A local energy with a node for a quadratic-plus-quartic potential on the line

(a) A particle on the line has H = −d²/dx² + V with V = 9x⁴ − x²/2 (ħ²/2m = 1). E₀ < E₁ < … are its levels among odd states. Bound the excited level E₁.
(b) As in (a), with V = 9x⁴ − x².
(c) As in (a), with V = 9x⁴ − 2x².

Bounds are rounded outwards (lower ones down, upper ones up). Gaps and percentages come from the rounded numbers as printed.

(a) Writing ψ = xf(|x|) makes f a radial function in 3 dimensions, with ∇²f = f″ + 2f′/x and weight x². Below, x stands for |x|.

Let ξ = P exp(−∫W dx) have one node in x > 0. States that vanish at ξ's node form a subspace of codimension one, on which Barta's argument works on each side, so E₁ ≥ inf U with U = Hξ/ξ = V + div W − W² + (2WP′ − ∇²P)/P and div W = W′ + 2W/x. W is chosen to cancel the pole, and primes mean d/dx.

Take P = x² − 2/5 and W = 15x/4. Then
  2WP′ − ∇²P = 15x² − 6 = 15(x² − 2/5)
  V + div W − W² = 9x⁴ − 233x²/16 + 45/4
  U = 9x⁴ − 233x²/16 + 105/4
  U − 61/3 = 9x⁴ − 233x²/16 + 71/12 = 9(x² − 233/288)² + 239/9216 ≥ 0
so E₁ ≥ 61/3 > 20.3.

Upper bound. The eigenvalues of H on any two-dimensional subspace, its Ritz values, lie above E₀ and E₁ in turn. Take φ = e^(−2x²) and the orthogonal χ = (x² − 3/8)φ. Matrix elements are taken as (g, Hh) = ∫(g′h′ + Vgh). Averaging over the normalized φ², ⟨xⁿ⁺²⟩/⟨xⁿ⟩ = (n + 3)/8, so ⟨x²⟩ = 3/8, ⟨x⁴⟩ = 15/64, ⟨x⁶⟩ = 105/512 and ⟨x⁸⟩ = 945/4096. Then
  (φ, Hφ) = ⟨9x⁴ + 31x²/2⟩ = 135/64 + 93/16 = 507/64
  (φ, Hχ) = ⟨9x⁶ + 97x⁴/8 − 221x²/16⟩ = 945/512 + 1455/512 − 663/128 = −63/128
  (χ, Hχ) = ⟨9x⁸ + 35x⁶/4 − 1687x⁴/64 + 1559x²/128⟩ = 8505/4096 + 3675/2048 − 25305/4096 + 4677/1024 = 4629/2048
  ‖χ‖² = ⟨x⁴ − 3x²/4 + 9/64⟩ = 15/64 − 9/32 + 9/64 = 3/32
The Ritz values solve (E − 507/64)(E − 1543/64) = 1323/512, so E₀ ≤ 1025/64 − √((259/32)² + 1323/512) < 7.8 and E₁ ≤ 1025/64 + √((259/32)² + 1323/512) < 24.3.

So 20.3 ≤ E₁ ≤ 24.3, a gap of 25% of the spacing E₁ − E₀ (16.2). Numerically (uncertified) E₁ ≈ 23.85. On the same scale the lower bound misses it by 22%, and the upper by 2.8%.

(b) Take P = x² − 2/5 and W = 15x/4. Then
  2WP′ − ∇²P = 15x² − 6 = 15(x² − 2/5)
  V + div W − W² = 9x⁴ − 241x²/16 + 45/4
  U = 9x⁴ − 241x²/16 + 105/4
  U − 159/8 = 9x⁴ − 241x²/16 + 51/8 = 9(x² − 241/288)² + 671/9216 ≥ 0
so E₁ ≥ 159/8 > 19.8.

Upper bound. Take φ = e^(−2x²) and the orthogonal χ = (x² − 3/8)φ. Averaging over the normalized φ², ⟨xⁿ⁺²⟩/⟨xⁿ⟩ = (n + 3)/8, so ⟨x²⟩ = 3/8, ⟨x⁴⟩ = 15/64, ⟨x⁶⟩ = 105/512 and ⟨x⁸⟩ = 945/4096. Then
  (φ, Hφ) = ⟨9x⁴ + 15x²⟩ = 135/64 + 45/8 = 495/64
  (φ, Hχ) = ⟨9x⁶ + 93x⁴/8 − 109x²/8⟩ = 945/512 + 1395/512 − 327/64 = −69/128
  (χ, Hχ) = ⟨9x⁸ + 33x⁶/4 − 1663x⁴/64 + 775x²/64⟩ = 8505/4096 + 3465/2048 − 24945/4096 + 2325/512 = 4545/2048
  ‖χ‖² = ⟨x⁴ − 3x²/4 + 9/64⟩ = 15/64 − 9/32 + 9/64 = 3/32
The Ritz values solve (E − 495/64)(E − 1515/64) = 1587/512, so E₀ ≤ 1005/64 − √((255/32)² + 1587/512) < 7.6 and E₁ ≤ 1005/64 + √((255/32)² + 1587/512) < 23.9.

So 19.8 ≤ E₁ ≤ 23.9, a gap of 26% of the spacing E₁ − E₀ (16.0). Numerically (uncertified) E₁ ≈ 23.47. On the same scale the lower bound misses it by 23%, and the upper by 2.7%.

(c) Take P = x² − 2/5 and W = 15x/4. Then
  2WP′ − ∇²P = 15x² − 6 = 15(x² − 2/5)
  V + div W − W² = 9x⁴ − 257x²/16 + 45/4
  U = 9x⁴ − 257x²/16 + 105/4
  U − 19 = 9x⁴ − 257x²/16 + 29/4 = 9(x² − 257/288)² + 767/9216 ≥ 0
so E₁ ≥ 19.

Upper bound. Take φ = e^(−2x²) and the orthogonal χ = (x² − 3/8)φ. Averaging over the normalized φ², ⟨xⁿ⁺²⟩/⟨xⁿ⟩ = (n + 3)/8, so ⟨x²⟩ = 3/8, ⟨x⁴⟩ = 15/64, ⟨x⁶⟩ = 105/512 and ⟨x⁸⟩ = 945/4096. Then
  (φ, Hφ) = ⟨9x⁴ + 14x²⟩ = 135/64 + 21/4 = 471/64
  (φ, Hχ) = ⟨9x⁶ + 85x⁴/8 − 53x²/4⟩ = 945/512 + 1275/512 − 159/32 = −81/128
  (χ, Hχ) = ⟨9x⁸ + 29x⁶/4 − 1615x⁴/64 + 383x²/32⟩ = 8505/4096 + 3045/2048 − 24225/4096 + 1149/256 = 4377/2048
  ‖χ‖² = ⟨x⁴ − 3x²/4 + 9/64⟩ = 15/64 − 9/32 + 9/64 = 3/32
The Ritz values solve (E − 471/64)(E − 1459/64) = 2187/512, so E₀ ≤ 965/64 − √((247/32)² + 2187/512) < 7.1 and E₁ ≤ 965/64 + √((247/32)² + 2187/512) < 23.1.

So 19.0 ≤ E₁ ≤ 23.1, a gap of 26% of the spacing E₁ − E₀ (15.7). Numerically (uncertified) E₁ ≈ 22.70. On the same scale the lower bound misses it by 24%, and the upper by 2.5%.